Slowest relaxation of a stirred mixture of 3 species

N particles react by
A + B ⇌ A + C, k = 9 forward, 3 back
2B ⇌ B + C, k = 6 forward, 2 back
2B ⇌ 2C, k = 9 forward, 1 back
at rates k·nn′/N, or k·n(n − 1)/N for like reactants. Bound the master equation's least nonzero decay rate Δ, over all compositions, as N → ∞.

All bounds are rounded outwards (lower ones down, upper ones up).

Write dp/dt = −Hp/N. Detailed balance holds at A:B:C = 1:1:3, so H is similar to a sum of positive terms hᵢⱼ, one for each pair of particles. It conserves n(B) + n(C). Two particles: H = [[9,−3], [−9,3]] on AB,AC; H = [[30,−2,−2], [−12,2,0], [−18,0,2]] on BB,BC,CC; and H = 0 on any other pair. So a pair term has norm 32.

Upper bounds. The fractions obey a′ = 0, b′ = −9ab + 3ac − 24b² + 2bc + 2c², c′ = 9ab − 3ac + 24b² − 2bc − 2c². Near an equilibrium, linear observables are eigenfunctions up to an error of order 1/√N, so each nonzero eigenvalue x of the linearized dynamics is at least Δ. Among the species present, its matrix is minus the Jacobian. For absent species it is instead minus the rate matrix of one such particle in that background, which counts as lost when a reaction leaves two of them. A search for equilibria with low x gave these examples. By composition A:B:C,
1:0:0 has [[0,0,0], [0,9,−3], [0,−9,3]], x²(x − 12) = 0, so Δ ≤ 12.
0:1:3 has [[0,0,0], [0,21,−7], [0,−21,7]]/2, x²(x − 14) = 0, so Δ ≤ 14.
6:1:3 has [[0,0,0], [0,48,−16], [0,−48,16]]/5, x²(5x − 64) = 0, so Δ ≤ 64/5.
1:1:3 has [[0,0,0], [0,51,−17], [0,−51,17]]/5, x²(5x − 68) = 0, so Δ ≤ 68/5.
1:2:6 has [[0,0,0], [0,93,−31], [0,−93,31]]/9, x²(9x − 124) = 0, so Δ ≤ 124/9.

Lower bounds. H² sums products of pair terms that coincide (≥ 0), share one particle (T) or are disjoint (R ≥ 0). If T + tR ≥ κH for n particles and some fixed t, averaging over the n-subsets of N particles gives T + tR(n − 3)/(N − 3) ≥ κH(N − 2)/(n − 2). For large N the left side is at most H², so Δ ≥ κ/(n − 2). For n = 3, κ is the least generalized eigenvalue away from the zero mode. On the classes of connected states on which H acts:
AAB,AAC: H = [[18,−6], [−18,6]], T = [[216,−72], [−216,72]], κ = 12
ABB,ABC,ACC: H = [[48,−5,−2], [−30,14,−6], [−18,−9,8]], T = [[1314,−192,−18], [−1152,228,−24], [−162,−36,42]], 29κ² − 990κ + 4356 = 0, κ = 5.189
BBB,BBC,BCC,CCC: H = [[90,−4,−2,0], [−36,34,−4,−6], [−54,−12,6,0], [0,−18,0,6]], T = [[5472,−344,−112,24], [−3096,440,16,−48], [−3024,48,96,0], [648,−144,0,24]], κ³ − 72κ² + 668κ − 1152 = 0, κ = 2.256
So Δ ≥ 2.25.
For n = 4, t = 1, κ is the least generalized eigenvalue away from the zero mode. On the classes of connected states on which H acts:
AAAB,AAAC: H = [[27,−9], [−27,9]], T + R = [[648,−216], [−648,216]], κ = 24
AABB,AABC,AACC: H = [[66,−8,−2], [−48,26,−12], [−18,−18,14]], T + R = [[3384,−564,0], [−3384,960,−264], [0,−396,264]], 37κ² − 2700κ + 37224 = 0, κ = 18.453
ABBB,ABBC,ABCC,ACCC: H = [[117,−7,−2,0], [−63,55,−10,−6], [−54,−30,21,−9], [0,−18,−9,15]], T + R = [[11034,−980,−142,60], [−8820,2606,−404,−138], [−3834,−1212,654,−108], [1620,−414,−108,186]], 53κ³ − 7752κ² + 276832κ − 2260032 = 0, κ = 11.678
BBBB,BBBC,BBCC,BCCC,CCCC: H = [[180,−6,−2,0,0], [−72,96,−8,−6,0], [−108,−36,40,−6,−12], [0,−54,−12,12,0], [0,0,−18,0,12]], T + R = [[27288,−1392,−328,48,24], [−16704,7296,−640,−408,96], [−17712,−2880,1280,24,−240], [5184,−3672,48,336,0], [1944,648,−360,0,120]], κ = 6.2398
So Δ ≥ 3.11.

Lower bounds on Δ as n grows. Knabe's version uses only the n-particle gap ε and the pair term's norm, and the other columns are κ/(n − 2):
n | largest matrix | gap ε of H ≥ | Knabe (ε − 32)/(n − 2) | t = 0 | t = 1 | t = 100 | seconds
3 | 4 | 5.289 | none | 2.25 | 2.25 | 2.25 | 0.03
4 | 5 | 9.999 | none | 2.37 | 3.11 | 12 | 0.04
5 | 6 | 16.21 | none | 2.46 | 3.97 | 12 | 0.04
7 | 8 | 33.3 | 0.26 | 2.60 | 5.66 | 12 | 0.05
10 | 11 | 70.91 | 4.86 | 2.75 | 8.14 | 12 | 0.07
15 | 16 | 165 | 10.2 | 2.89 | 11.26 | 12 | 0.1
25 | 26 | 288 | 11.1 | 3.02 | 12 | 12 | 0.3

So Δ = 12 exactly. A worst state (uncertified) at n = 25, t = 100 has mean composition 96:3:1%, against 100:0:0% for the best equilibrium above.